Ground state of 12 particles with the Yukawa repulsion exp(−2r)/r on a spherical cap

12 identical classical particles lie on the part z ≥ 1/2 of the sphere ρ² + z² = 1 (ρ is the distance from the z axis). Each of the 66 pairs adds v = exp(−2r)/r, with r the straight-line distance. Enclose the lowest energy E₀ over all configurations.

Bounds, including the cost of any other n, are rounded outwards (lower ones down, upper ones up). Gaps come from the printed bounds, and shares of the gap are rounded so that they add up.

The tangent in r² at r = 1.28 gives v ≥ 0.16789 − 0.065614r² (rounded outwards). All points lie in a ball of squared radius 0.75, so Σ_pairs r² ≤ 108, and E₀ ≥ 3.99. A regular 12-gon at ρ = 0.86 has the distances 0.445, 0.86, 1.216, 1.49, 1.661, 1.72. Unrounded, they give v = 0.9222, 0.2082, 0.07221, 0.03413, 0.02170, 0.01864, so E₀ ≤ 15.22.

The best of 600 numerical descents (point group C3v), with its particles grouped by place on the meridian, and with distances and energies from the unrounded positions:
particles | ρ | z | azimuths φ (°) | nearest r | Σv within
3 | 0.393 | 0.92 | 99 219 339 | 0.666 | 1.1317
9 | 0.866 | 0.5 | 0 39 79 120 159 199 240 279 319 | 0.584 | 5.9965
Pairs between rows add 4.7799. The total, verified and rounded up, gives E₀ ≤ 11.9081.

Let K(x, x′) = Σ_m K_m(s, s′) cos m(φ − φ′), s being the place on the meridian. If each K_m is a positive semidefinite form in a few functions of s, then Σ_ij K, with i = j included, is a sum of squares. Subtracting it and sharing the one-body terms among the pairs gives E₀ ≥ 66 min [v − 2K(x, x′) + W(x) + W(x′)] with W = −K(x, x)/11. With functions adapted to the trial configuration above, a semidefinite program picks K at sampled positions, and the minimum is then bounded rigorously on small cells that cover all positions. Its dual, the relaxed optimum, is a pair distribution that no configuration need have. The table gives its (uncertified) particle count and mean z in zones cut midway between the rows above, omitting zones with under 0.01 and merging neighbours whose means nearly coincide. Gaps are relative to 12a|v′(a)| = 13.9, with a = 0.584 the median nearest distance.
functions for m = 0, 1, … | relaxed optimum | lower bound | gap | seconds
3 2 1 | 12 at 0.5 | 7.17 | 34% | 6.5
4 2 2 1 1 | 1.78 at 0.95, 10.22 at 0.5 | 10.74 | 8.4% | 6.6
5 3 3 2 2 1 1 1 | 2.8 at 0.92, 9.2 at 0.5 | 11.8761 | 0.23% | 8.1
7 5 5 4 3 3 2 2 1 1 1 | 2.96 at 0.92, 9.04 at 0.5 | 11.9001 | 0.058% | 8.7
9 7 7 6 5 5 4 4 3 3 2 2 2 1 1 1 | 3 at 0.92, 9 at 0.5 | 11.9021 | 0.043% | 11

A harmonic costs nothing on a thin ring where its own sum vanishes. On the trial's largest row, the unrounded angles give Σ_ij cos m(φ − φ′) = 0, 0, 0.02, 0, 0, 0.09, 0, 0, 80.57, 0, 0, 0.41, 0, 0 for m = 1 to 14. Of the best kernel's gap of 0.0060 (with shares from unrounded values), 46% is the trial's Σ_ij K, led by m = 3 (29%) and m = 6 (14%). Passing from sampled positions to whole cells loses 37%, and the rest is pairs above the minimum.

The number n of particles with z > cos(11π/48) ≈ 0.752 is 3 in the trial and 3 in the best kernel's relaxed optimum. Once n is fixed, pairs with two, one or no particles there can have separate minima. For n = 3 a new kernel gives 3 × 0.1757275 + 27 × 0.1844063 + 36 × 0.1776847 ≥ 11.9028. One more kernel is made for n = 0 to 2 together and one for n = 4 to 12 together (40 s in all), and each n takes the best bound from any kernel, the earlier ones included:
n | E, at least
0 | 12.7633
1 | 12.5886
2 | 12.0895
3 | 11.9028
4 | 12.3515
5 | 12.9384
6 to 12 | 13.4863
Every ground state thus has n = 3, and any other n costs at least 0.18 more. In all, 11.9028 ≤ E₀ ≤ 11.9081, a gap of 0.038% against the tangent's 57%.